Density-matrix conditions for a nine-site piece of the triangular lattice in the attractive Hubbard model

The sites, with one orbital each, lie on a triangular grid:

   1       2   3
 4   5   6       7
           8   9

The 10 nearest-neighbour bonds are 2–3, 4–5–6, 8–9, 1–4, 1–5, 2–6, 3–7, 6–8 and 7–9. The Hamiltonian is H = −t Σ hᵢⱼ + U Σ nᵢ↑nᵢ↓, where hᵢⱼ = Σσ (c†ᵢσ cⱼσ + h.c.) hops along a bond. Here t = −1 and U = −4, so energies are in units of |t|.

We bound E₀, the lowest energy of this finite lattice model with seven electrons and any spin, by minimizing ⟨H⟩ under conditions that every two-electron density matrix obeys. The dual solutions are verified in interval arithmetic.

Bounds are rounded outwards (lower ones down, upper ones up, after a tiny safety margin that can shift even round values). Gaps, gains and their percentages come from the printed numbers.

The one-electron levels are −2.154, −1.447, −1 (twice), −0.593, 1 (twice), 1.845 and 2.348, so seven free electrons leave an open shell, with three in the two orbitals at −1. The best determinant found gives E₀ ≤ −16.792 and a Lanczos vector of spin 1/2 over 10,584 determinants gives E₀ ≤ −17.935, a correlation energy of 1.143.

Averaged over spin rotations and the four permutations of the sites that preserve H, the one- and two-electron density matrices have 690 distinct entries, which fix ⟨H⟩ and are tied by ⟨Σnᵢ⟩ = 7 and ⟨c†c(Σnᵢ − 7)⟩ = 0. Condition D asks for ⟨A†A⟩ ≥ 0 for every combination A of products cc, which gives blocks of 45 singlet and 36 triplet pairs. Alone, it lets all 21 electron pairs take the ground state of two electrons with the one-body terms divided by 6. That energy is at least −4.0661 for a singlet and −0.6001 for a triplet, so E₀ ≥ 21×(−4.0661) = −85.3881. This puts 2.92 electrons in one orbital.

Q does the same for c†c†, and G for c†c less a constant, with 81 charge and 81 spin operators. T1 and T2 ask for ⟨A†A + AA†⟩ ≥ 0 with A made of ccc or of c†cc, in which three-electron terms cancel; T2 has 729 spin-½ and 324 spin-3/2 operators. Symmetry splits the blocks further.

conditions | largest block | seconds | E₀ ≥ | gap/correlation energy
DQ | 25 | 0.3 | −85.248 | 5889%
DG | 41 | 0.7 | −19.171 | 108%
DQG | 41 | 0.9 | −19.153 | 107%
DQG + T1 | 100 | 2.8 | −19.109 | 103%
DQG + T2 terms within a bond | 41 | 0.9 | −19.153 | 107%
DQG + T2 terms on any two sites | 111 | 1.8 | −19.058 | 98%
DQG + T1 + T2 | 306 | 22 | −18.946 | 88%
DQG at Sᶻ = ½, without the spin average | 81 | 7.7 | −18.462 | 46%

The optima found violate the missing conditions by these lowest eigenvalues, for A with a unit vector of coefficients over distinct products of spin orbitals.

optimum | Q (singlet, triplet) | G (charge, spin) | T1 (spin ½, 3/2) | T2 (spin ½, 3/2)
D | −1.5, −1.5 | −6.0, −7.3 | −1.7, −1.7 | −7.3, −7.3
DQ | imposed | −2.5, −2.6 | −0.48, −0.48 | −2.6, −2.6
DG | −0.083, −0.0046 | imposed | −0.092, −0.036 | −0.11, −0.072
DQG | imposed | imposed | −0.051, −0.034 | −0.083, −0.044
DQG + T1 | imposed | imposed | imposed | −0.045, −0.024

A most violated T2 operator at the DQG optimum has 5%, 42% and 53% of its weight on one, two and three sites. Of the 0.207 that T1 and T2 gain together, T1 alone brings 21% and T2 within bonds 0%. Taking one block out of DQG lowers its unrounded bound by 65.609 for G's spin block, 0.075 for D's singlets, 0.063 for G's charge block, 0.017 for Q's singlets and 0.013 for D's triplets, and by under 0.001 for Q's triplets. Some of the uncertified optimal moments compare with the symmetry-averaged trial state's as follows.

moment | DQ | DQG | all five | trial state
⟨n₁⟩ | 0.839 | 0.800 | 0.849 | 0.787
⟨n₂⟩ | 0.729 | 0.657 | 0.645 | 0.718
⟨n₃⟩ | 0.752 | 0.818 | 0.813 | 0.850
⟨n₅⟩ | 0.806 | 0.932 | 0.917 | 0.898
⟨n₆⟩ | 0.810 | 0.811 | 0.796 | 0.756
⟨n₁↑n₁↓⟩ | 2.490 | 0.337 | 0.356 | 0.309
⟨n₂↑n₂↓⟩ | 2.159 | 0.253 | 0.243 | 0.238
⟨n₃↑n₃↓⟩ | 2.227 | 0.325 | 0.320 | 0.315
⟨n₅↑n₅↓⟩ | 2.378 | 0.374 | 0.360 | 0.292
⟨n₆↑n₆↓⟩ | 2.388 | 0.303 | 0.288 | 0.202
⟨h₁₄⟩ | −0.246 | −0.743 | −0.818 | −0.693
⟨h₁₅⟩ | −0.226 | −0.656 | −0.651 | −0.687
⟨h₂₃⟩ | −0.232 | −0.885 | −0.884 | −0.976
⟨h₂₆⟩ | −0.235 | −0.743 | −0.732 | −0.810
⟨h₃₇⟩ | −0.234 | −0.889 | −0.856 | −0.855
⟨S₁·S₄⟩ | −0.022 | −0.048 | −0.055 | −0.046
⟨S₁·S₅⟩ | −0.019 | −0.035 | −0.037 | −0.030
⟨S₂·S₃⟩ | −0.021 | −0.055 | −0.058 | −0.061
⟨S₂·S₆⟩ | −0.020 | −0.039 | −0.043 | −0.037
natural occupation 3 | 0.956 | 1.172 | 1.258 | 1.305
natural occupation 4 | 0.851 | 1.143 | 1.160 | 1.133
natural occupation 5 | 0.836 | 0.685 | 0.708 | 0.760

As the electron number N varies, the first three rungs give these lower bounds.

N | best determinant | trial spin | E₀ ≤ | DQ | DG | DQG | last gap/correlation energy
3 | −7.285 | 1/2 | −7.763 | −13.636 | −8.628 | −8.628 | 181%
4 | −10.511 | 0 | −11.330 | −25.472 | −11.405 | −11.405 | 9.2%
5 | −12.022 | 1/2 | −12.908 | −41.376 | −14.053 | −14.044 | 128%
6 | −15.324 | 0 | −16.391 | −61.308 | −16.635 | −16.620 | 21%
7 | −16.792 | 1/2 | −17.935 | −85.248 | −19.171 | −19.153 | 107%
8 | −20.073 | 0 | −21.321 | −113.061 | −21.655 | −21.635 | 25%
9 | −21.494 | 1/2 | −22.899 | −144.001 | −24.054 | −24.014 | 79%